Diffusion coefficient of an exclusion process with neighbour-dependent hopping

Each site of an infinite chain is empty (0) or holds a particle (1). Strings of adjacent sites change at these rates:
0100 ⇌ 0010: 10 both ways
0101 ⇌ 0011: 1 both ways
1100 ⇌ 1010: 1 both ways
In equilibrium the sites are independent, and 0, 1 have probabilities 3/4, 1/4. Particles are conserved, so there is no gap: if nothing else is conserved, hydrodynamics predicts that a wave of small wave number k relaxes at the rate Dk². Bound the Green–Kubo coefficient D.

Bounds are rounded outwards (lower ones down, upper ones up). Percentages come from the printed bounds, and the one after “at least” is rounded down.

The density is 1/4, and the particle number's variance per site is χ = 3/16. By the Varadhan–Spohn formula, Dχ is the infimum of ΣPc(d + δG)². The sum is over the forward moves, of probability P, rate c and particle displacement d, and δG is the change in any weighted count G of local patterns. G = 0 gives Dχ ≤ (27/256)(10) + (9/256) + (9/256) = 9/8, so D ≤ 6.

Upper bounds. Let N count a pattern, with * for any site. Scaling one count optimally removes b²/A, where b = ΣPc·d·δG and A = ΣPc·δG². For G = N(1*11) − N(11*1), the flux Pc, in units of 1/32768, splits by (d, δG) as (1, −1): 945, (1, 0): 31653, (1, 1): 4131, (1, 2): 135. The distinct gains from a pattern of up to 4 sites that contains no 0, alone or less its mirror image:
G | b | A | D ≤
N(1*11) | 27/512 | 675/8192 | 5.820
N(1*11) − N(11*1) | 27/256 | 351/2048 | 5.654

Lower bounds. Take other reversible rates a, of either sign, on the same moves, such that forward minus backward rates in a window equal h(window less its last site) − h(window less its first). Then ΣPa·δG = 0 for every G, and Cauchy–Schwarz gives Dχ ≥ (ΣPad)²/Σ(Pa²/c).
With each rule padded to 4 sites, take a = 2 for 0100→0010, 1 for 0101→0011, 1 for 1100→1010. Then h = 2[*1*] − [*11] + [1*1] − [11*], where brackets test a pattern. So Dχ ≥ (9/32)²/(9/80), and D ≥ 15/4.
With each rule padded to 6 sites, take a = 14 for 001000→000100, 10 for 001001→000101, 10 for 101000→100100, 6 for 101001→100101, 5 for 001010→000110, 5 for 001011→000111, 1 for 101010→100110, 1 for 101011→100111, 5 for 011000→010100, 1 for 011001→010101, 5 for 111000→110100, 1 for 111001→110101. Then h = 14[**1**] − 4[**1*1] − 9[**11*] + 4[**111] + 4[*1**1] + 5[*1*1*] − 4[*1*11] − 9[*11**] + 4[*111*] + 4[1**1*] − 4[1*1**] − 4[11*1*] + 4[111**]. So Dχ ≥ (99/64)²/(747/256), and D ≥ 363/83.

Optimizing over all patterns, or all such rates, within a window:
sites | independent choices of a | D ≥ | D ≤ | seconds
2 | – | – | 6.000 | <0.01
3 | – | – | 6.000 | <0.01
4 | 1 | 3.750 | 5.654 | <0.01
5 | – | – | 5.509 | 0.01
6 | 2 | 4.374 | 5.439 | 0.03
7 | – | – | 5.408 | 0.1
8 | 5 | 5.145 | 5.393 | 0.7
10 | 14 | 5.254 | – | 1

So 5.254 ≤ D ≤ 5.393, a width of 2.6% of the upper bound. The uncorrelated estimate G = 0 is too high by at least 11%. With the same rates at other densities (a on 8 sites, G on 7):
density | bound from G = 0 | D ≥ | D ≤
1/28 | 9.368 | 9.320 | 9.343
1/10 | 8.280 | 8.006 | 8.118
1/2 | 3.000 | 2.114 | 2.251
3/4 | 1.000 | 0.6923 | 0.7068